Thermal magnetization of the spin-½ XY ferromagnet in a field on the chain at T = 5

The infinite chain has a site at each integer. Bonds join sites that differ by 1. Each site has Pauli matrices X, Y, Z, and H is the sum of −XᵢXⱼ − YᵢYⱼ over bonds and −Zᵢ over sites. Bound ⟨Z₁⟩, where spin 1 is on the site at 0, in any equilibrium state at temperature T = 5 that has all of H's symmetries.

Bounds are rounded outwards (lower ones down, upper ones up), unless marked "about". Gaps come from the printed numbers.

In equilibrium no local operator a can lower the free energy, which gives the energy–entropy balance ⟨a†[H,a]⟩/T ≥ ⟨a†a⟩ ln(⟨a†a⟩/⟨aa†⟩). The right side is convex, and so at least its tangent (1 + t)⟨a†a⟩ − c⟨aa†⟩ whenever c ≥ eᵗ.

Let spins 2, 3 and 4 be those at positions 1, −1 and 2. Then [H, X₁] = 2iZ₁Y₂ + 2iZ₁Y₃ − 2iY₁ and [H, Z₁] = 2iY₁X₂ + 2iY₁X₃ − 2iX₁Y₂ − 2iX₁Y₃, and so on. Symmetry, with complex conjugation, reduces the averages needed below to m₁ = ⟨Z₁⟩, m₂ = ⟨X₁X₂⟩, m₃ = ⟨Z₁Z₂⟩, m₄ = ⟨Z₁X₂X₃⟩, m₅ = ⟨X₂X₃⟩ and m₆ = ⟨X₁X₂Z₃⟩. Each inequality is scaled to whole numbers.

For a lower bound:
a = Z₂ + X₁X₂ + Z₁ + Z₁Z₂ has ⟨a†a⟩ = 4 + 4m₁ − 2m₂ + 2m₃, ⟨aa†⟩ = 4 + 4m₁ − 2m₂ + 2m₃ and ⟨a†[H,a]⟩ = 4m₁ + 20m₂ − 8m₄ − 8m₅ + 16m₆, and with t = 0, c = 1 gives m₁ + 5m₂ − 2m₄ − 2m₅ + 4m₆ ≥ 0.
a = X₂ + iY₂ + X₁ + iY₁ has ⟨a†a⟩ = 4 − 4m₁ + 4m₂, ⟨aa†⟩ = 4 + 4m₁ + 4m₂ and ⟨a†[H,a]⟩ = −8 + 16m₁ + 8m₂ − 8m₃ + 8m₄, and with t = 0, c = 1 gives −1 + 7m₁ + m₂ − m₃ + m₄ ≥ 0.
a = X₁X₂ + iX₁Y₂ + iY₁X₂ − Y₁Y₂ has ⟨a†a⟩ = 4 − 8m₁ + 4m₃, ⟨aa†⟩ = 4 + 8m₁ + 4m₃ and ⟨a†[H,a]⟩ = −16 + 32m₁ + 16m₂ − 16m₃ − 16m₆, and with t = −1/8, c = 23/26 gives −411 + 2662m₁ + 416m₂ − 411m₃ − 416m₆ ≥ 0.
a = X₂ + iY₂ + X₁Z₂ + iZ₁Y₂ has ⟨a†a⟩ = 4 + 2m₂ − 2m₃, ⟨aa†⟩ = 4 + 4m₁ − 2m₂ + 2m₃ and ⟨a†[H,a]⟩ = 4m₁ + 20m₂ + 4m₃ − 4m₄ + 4m₅ + 4m₆, and with t = 1/4, c = 9/7 gives 10 + 416m₁ − 75m₂ + 411m₃ − 56m₄ + 56m₅ + 56m₆ ≥ 0.
a = X₂ + iY₂ + X₁Z₂ + iY₁Z₂ has ⟨a†a⟩ = 4 − 4m₁ + 4m₂, ⟨aa†⟩ = 4 + 4m₁ − 4m₂ and ⟨a†[H,a]⟩ = 16m₂ + 8m₅ − 8m₆, and with t = 1/2, c = 5/3 gives 5 + 95m₁ − 71m₂ + 12m₅ − 12m₆ ≥ 0.
Added with weights 128, 360, 1, 2, 18, these make −661 + 7852m₁ − 12m₂ + 51m₃ − 8m₄ + 72m₅ − 8m₆ ≥ 0. As no m exceeds 1 in size, m₁ ≥ 255/3926, about 0.065.

For an upper bound:
a = Z₂ + Z₁ − Z₁Z₂ has ⟨a†a⟩ = 3 − 4m₁ + 2m₃, ⟨aa†⟩ = 3 − 4m₁ + 2m₃ and ⟨a†[H,a]⟩ = 16m₂ − 16m₆, and with t = 0, c = 1 gives m₂ − m₆ ≥ 0.
a = X₁X₂ − iX₁Y₂ − iY₁X₂ − Y₁Y₂ has ⟨a†a⟩ = 4 + 8m₁ + 4m₃, ⟨aa†⟩ = 4 − 8m₁ + 4m₃ and ⟨a†[H,a]⟩ = 16 + 32m₁ + 16m₂ + 16m₃ + 16m₆, and with t = 1, c = 11/4 gives 31 − 158m₁ + 16m₂ + 31m₃ + 16m₆ ≥ 0.
a = X₂ − X₁ + iY₁Z₂ − iZ₁Y₂ has ⟨a†a⟩ = 4 + 4m₃, ⟨aa†⟩ = 4 − 8m₂ − 4m₃ and ⟨a†[H,a]⟩ = 8 + 16m₁ + 16m₂ + 8m₃, and with t = 1, c = 11/4 gives 23 + 16m₁ − 94m₂ − 87m₃ ≥ 0.
Added with weights 45, 3, 1, these make 116 − 458m₁ − m₂ + 6m₃ + 3m₆ ≥ 0. As no m exceeds 1 in size, m₁ ≤ 63/229, about 0.275.

Imposing this for every a on k connected sites, at 12 equally spaced t up to ±1.1, with stationarity and positive density matrices on k + 1 sites, is a semidefinite program. Gaps are relative to a 14-site cluster's uncertified 0.18.
k | shapes of k sites | unknown averages | m₁ ≥ | m₁ ≤ | gap | time
1 | 1 | 3 | −0.117 | 0.368 | 269% | 0.3 s
2 | 1 | 8 | 0.112 | 0.244 | 73% | 0.1 s
3 | 1 | 23 | 0.148 | 0.217 | 38% | 0.6 s
4 | 1 | 71 | 0.163 | 0.204 | 23% | 25 s

At k = 3, the range is [−1.000, 1.000] without the balance inequalities, [0.148, 0.386] with only the negative t, [0.119, 0.217] with only the positive t, and [0.143, 0.219] with four t up to ±0.9. Leaving out stationarity changes neither end by as much as 0.001. At other temperatures, with the t spaced to suit, it is [0.047, 0.053] at T = 20, [0.088, 0.107] at T = 10, [0.187, 0.395] at T = 5/2 and [0.143, 0.555] at T = 5/4.